Which solvable potential comes closest to the attractive Hellmann potential?

In the continuum in three dimensions, H = −½∇² + V(r) in atomic units, with V(r) = −(1 + 10e^(−r))/r. With n radial nodes, bound the levels (n = 0, ℓ = 1), (n = 1, ℓ = 0), (n = 0, ℓ = 2) and (n = 2, ℓ = 0) by pointwise comparison with solvable potentials. Errors, in brackets, are relative to the binding energy.

Bounds are rounded outwards (lower ones down, upper ones up). Errors and the gap come from the printed numbers.

Let U be V plus the centrifugal term. If U − W ≥ c everywhere, min–max puts each level above c plus W's level, and U − W ≤ c puts it below. Each c is proved in interval arithmetic, for rounded parameters. Only some of the forms tried are listed. On each side the last is the best, leaving aside any that barely improves on a simpler one. Errors are measured from the middle of the node count's interval.

For n = 0, ℓ = 1, U = −(1 + 10e^(−r))/r + 1/r², and a validated node count gives −7.0970 < E < −7.0969.
- The Eckart form, W = ½[s(s − 1)α²/sinh²(αr) − bα coth(αr)], has the level ½[−b²/(2n + 2s)² − α²(n + s)²] if b > 2α(n + s)². With α = 0.97, s = 1.99 and b = 21.7: W = 0.926833545/sinh²(0.97r) − 10.5245 coth(0.97r) and U − W ≥ 9.5973, tightest at r ≈ 0.58. Adding ½[−(21.7/3.98)² − 1.9303²] ≈ −16.7266 gives E ≥ −7.130 (0.47%).
- The Coulomb form, W = ½[s(s − 1)/r² − b/r], has the level ½[−b²/(2n + 2s)²]. With s = 2 and b = 20.9: W = 1/r² − 10.45/r and U − W ≤ 6.873, tightest at r ≈ 0.37. Adding ½[−(20.9/4)²] ≈ −13.650 gives E ≤ −6.77 (4.6%).
- Eckart, with α = 0.82, s = 2 and b = 21.6: W = 0.6724/sinh²(0.82r) − 8.856 coth(0.82r) and U − W ≤ 8.93, tightest at r ≈ 0.35. Adding ½[−(21.6/4)² − 1.64²] ≈ −15.925 gives E ≤ −6.99 (1.5%).
- From above, the search found no gain from moving s away from 2 in the Coulomb form.
The gap is 2.0%. This is how far the two best curves lie from U:
r | 0.15 | 0.27 | 0.45 | 0.72 | 1.1
probability inside r | 2% | 15% | 49% | 85% | 98%
Eckart, below | 0.171 | 0.035 | 0.006 | 0.007 | 0.080
Eckart, above | 0.391 | 0.034 | 0.024 | 0.166 | 0.326

For n = 1, ℓ = 0, U = −(1 + 10e^(−r))/r, and a validated node count gives −7.4172 < E < −7.4171.
- Eckart, with α = 0.99, s = 1 and b = 22: W = −10.89 coth(0.99r) and U − W ≥ 9.6265, tightest at r ≈ 0.63. Adding ½[−(22/4)² − 1.98²] ≈ −17.0852 gives E ≥ −7.459 (0.56%).
- Coulomb, with s = 1 and b = 20.9: W = −10.45/r and U − W ≤ 6.873, tightest at r ≈ 0.37. Adding ½[−(20.9/4)²] ≈ −13.650 gives E ≤ −6.77 (8.7%).
- Eckart, with α = 0.8, s = 1 and b = 21.6: W = −8.64 coth(0.8r) and U − W ≤ 8.669, tightest at r ≈ 0.34. Adding ½[−(21.6/4)² − 1.6²] ≈ −15.860 gives E ≤ −7.19 (3.1%).

For n = 0, ℓ = 2, U = −(1 + 10e^(−r))/r + 3/r², and a validated node count gives −0.54333 < E < −0.54332.
- Eckart, with α = 0.85, s = 2.92 and b = 19.8: W = 2.025312/sinh²(0.85r) − 8.415 coth(0.85r) and U − W ≥ 8.27522, tightest at r ≈ 1.5. Adding ½[−(19.8/5.84)² − 2.482²] ≈ −8.82761 gives E ≥ −0.5524 (1.7%).
- Coulomb, with s = 3 and b = 15.6: W = 3/r² − 7.8/r and U − W ≤ 3.1597, tightest at r ≈ 1.2. Adding ½[−(15.6/6)²] ≈ −3.3800 gives E ≤ −0.220 (60%).
- Eckart, with α = 0.81, s = 3 and b = 20.5: W = 1.9683/sinh²(0.81r) − 8.3025 coth(0.81r) and U − W ≤ 8.3025, tightest at r ≈ 0.91 and ∞. Adding ½[−(20.5/6)² − 2.43²] ≈ −8.7893 gives E ≤ −0.486 (11%).

For n = 2, ℓ = 0, U = −(1 + 10e^(−r))/r, and a validated node count gives −1.1149 < E < −1.1148.
- Eckart, with α = 0.84, s = 0.99 and b = 21.7: W = −0.00349272/sinh²(0.84r) − 9.114 coth(0.84r) and U − W ≥ 8.556, tightest at r ≈ 1.5. Adding ½[−(21.7/5.98)² − 2.5116²] ≈ −9.73803 gives E ≥ −1.183 (6.1%).
- Eckart, with α = 0.71, s = 1 and b = 20.4: W = −7.242 coth(0.71r) and U − W ≤ 7.242, tightest at r ≈ 0.73 and ∞. Adding ½[−(20.4/6)² − 2.13²] ≈ −8.048 gives E ≤ −0.80 (28%).

By these comparisons, the step from (n = 1, ℓ = 0) up to (n = 0, ℓ = 1) is between 0.06 and 0.47, which proves their order.